Ground-state bootstrap of two coupled Kerr oscillators and one linear mode

Bosonic modes a, b and c have, with no cut-off on the number of quanta,
  H = a†²a² − 3a†a + b†²b² − 3b†b + 2c†c − 0.25(a†b†a + a†ab) − 0.25(b†c†b + b†bc).
Bound its lowest eigenvalue E₀ on both sides.

Bounds, including derived ones, are rounded outwards (lower ones down, upper ones up). Widths, growth factors and percentages come from the printed numbers.

H conserves a†a. Means are taken in a ground state, averaged over all phase rotations that fix H and complex conjugation, so they are real. The equations of motion are
  [a, H] = 2a†a² − 0.25b†a − 0.25ab − 3a
  [b, H] = 2b†b² − 0.25a†a − 0.25c†b − 0.25bc − 3b
  [c, H] = −0.25b†b + 2c
Stationarity, ⟨[O, H]⟩ = 0, gives
  O = b: 2⟨b†b²⟩ − 0.25⟨a†a⟩ − 0.25⟨bc⟩ − 0.25⟨c†b⟩ − 3⟨b⟩ = 0
  O = c: −0.25⟨b†b⟩ + 2⟨c⟩ = 0
  O = b²: 4⟨b†b³⟩ − 0.5⟨a†ab⟩ − 0.5⟨b²c⟩ − 0.5⟨c†b²⟩ − 4⟨b²⟩ = 0
  O = c²: −0.5⟨b†bc⟩ + 4⟨c²⟩ = 0
  O = a†ab: 2⟨a†b†ab²⟩ − 0.25⟨a†²a²⟩ − 0.25⟨a†abc⟩ − 0.25⟨a†c†ab⟩ − 3⟨a†ab⟩ − 0.25⟨a†a⟩ = 0
No operator lowers the ground energy, so ⟨O†[H, O]⟩ ≥ 0:
  O = a: −2⟨a†²a²⟩ + 0.5⟨a†ab⟩ + 3⟨a†a⟩ ≥ 0
  O = a†: 2⟨a†²a²⟩ − 0.5⟨a†ab⟩ + ⟨a†a⟩ − 0.5⟨b⟩ − 3 ≥ 0
  O = b: −2⟨b†²b²⟩ + 0.25⟨a†ab⟩ + 0.5⟨b†bc⟩ + 3⟨b†b⟩ ≥ 0
  O = b†: 2⟨b†²b²⟩ − 0.25⟨a†ab⟩ − 0.5⟨b†bc⟩ + ⟨b†b⟩ − 0.5⟨c⟩ − 3 ≥ 0
  O = a†b: 2⟨a†²b†a²b⟩ − 2⟨a†b†²ab²⟩ + 0.25⟨a†²a²b⟩ − 0.5⟨a†b†ab²⟩ + 0.5⟨a†b†abc⟩ + 4⟨a†b†ab⟩ − 2⟨b†²b²⟩ + 0.5⟨a†ab⟩ − 0.5⟨b†b²⟩ + 0.5⟨b†bc⟩ ≥ 0

For a short certificate, H equals −9.2 + v†Gv, where the positive pivots of G's Gaussian elimination show that it is a sum of squares:
  v = (c, b†b, a†a, b, b†, 1), G = [2, −0.25, 0, 0, 0, 0; −0.25, 1, 0, 0.248, −0.248, −2.14; 0, 0, 1, −0.152, −0.098, −2; 0, 0.248, −0.152, 0.173, 0, −0.396; 0, −0.248, −0.098, 0, 0.107, 0.644; 0, −2.14, −2, −0.396, 0.644, 9.093], pivots ≈ 2.0, 0.97, 1.0, 0.086, 0.0066, 0.067
So E₀ ≥ −9.2. With squares only, the optimum has ⟨(a†a − 2)(a†a − 3)⟩ = −0.19, which no whole number of quanta allows. Imposing the sign of such products, near the mean numbers that diagonalization gives for the Kerr modes and their total, closes 54% of its distance from the best upper bound found below.

By themselves, squares O†O with O above weight 2 add nothing, since their leading terms can't cancel. They count in the rows that impose both ⟨O†O⟩ ≥ 0 and ⟨O†[H, O]⟩ ≥ 0, which do not use the products. The weights are 1 for a and b and 2 for c. The table has the least and greatest ⟨H⟩ that the constraints allow, for all O up to a weight, from exactly checked semidefinite duals. The width between them is relative to 3.29, the best upper bound's gain over the best coherent state, whose energy is about −5.635.

constraints | free moments | lower | upper | width | seconds
squares only | 22 | −9.040 | none | — | 0.04
squares and such products | 22 | −8.976 | none | — | 0.08
both, weight 2 | 24 | −9.04 | −2.59 | 2.0 | 0.08
both, weight 3 | 69 | −9.04 | −5.92 | 0.95 | 2
both, weight 4 | 138 | −8.92192913 | −8.75 | 0.052 | 5
both, weight 5 | 265 | −8.92192904 | −8.92192903 | 3.0×10⁻⁹ | 310

A trial state with 18 oscillator states a mode gives E₀ ≤ −8.92192903. With constraints left out at weight 4, each bound's distance from the opposite end of the best interval, [−8.92192904, −8.92192903], grows by the factor in brackets:

restriction | lower | upper
O above weight 2 only annihilates | −9.04 (×1.2×10⁶) | −2.59 (×37)
O above weight 2 has at most one creation operator | −8.964 (×4.2×10⁵) | −6.80 (×12)
no O above weight 2 mixes modes | −8.978 (×5.6×10⁵) | −5.82 (×18)
⟨O†O⟩ only to weight 3 | −8.985 (×6.3×10⁵) | −8.70 (×1.3)

With ⟨H⟩ at most the trial state's energy, the constraints bound other means, beside uncertified values.

mean of | certified at weight 4 | an optimum with squares only
a†a | [1.99999, 2.00001] | 2.29
b†b | [2.17261, 2.17262] | 2.20
c†c | [0.07554, 0.07555] | 0.078
a†²a² | [1.99999, 2.00001] | 2.98
a†b†ab | [4.34522, 4.34523] | 5.05

The best coherent state, rounded to a = 1.4, b = 1.3 and c = 0.2, gives E₀ ≤ −5.615. On the Fock states |2, 1, 0⟩, |2, 2, 0⟩, |2, 2, 1⟩, |2, 3, 0⟩, |2, 3, 1⟩,
  H = [−7, −0.5√2, 0, 0, 0; −0.5√2, −8, −0.5, −0.5√3, 0; 0, −0.5, −6, 0, −0.5√3; 0, −0.5√3, 0, −7, −0.75; 0, 0, −0.5√3, −0.75, −5],
and the vector (0.38, 1, 0.22, 0.53, 0.15) gives E₀ ≤ −8.843. The ratio ⟨a†²a²⟩/⟨a†a⟩² is in [0.4999, 0.5001], so the number distribution is narrower than Poisson's.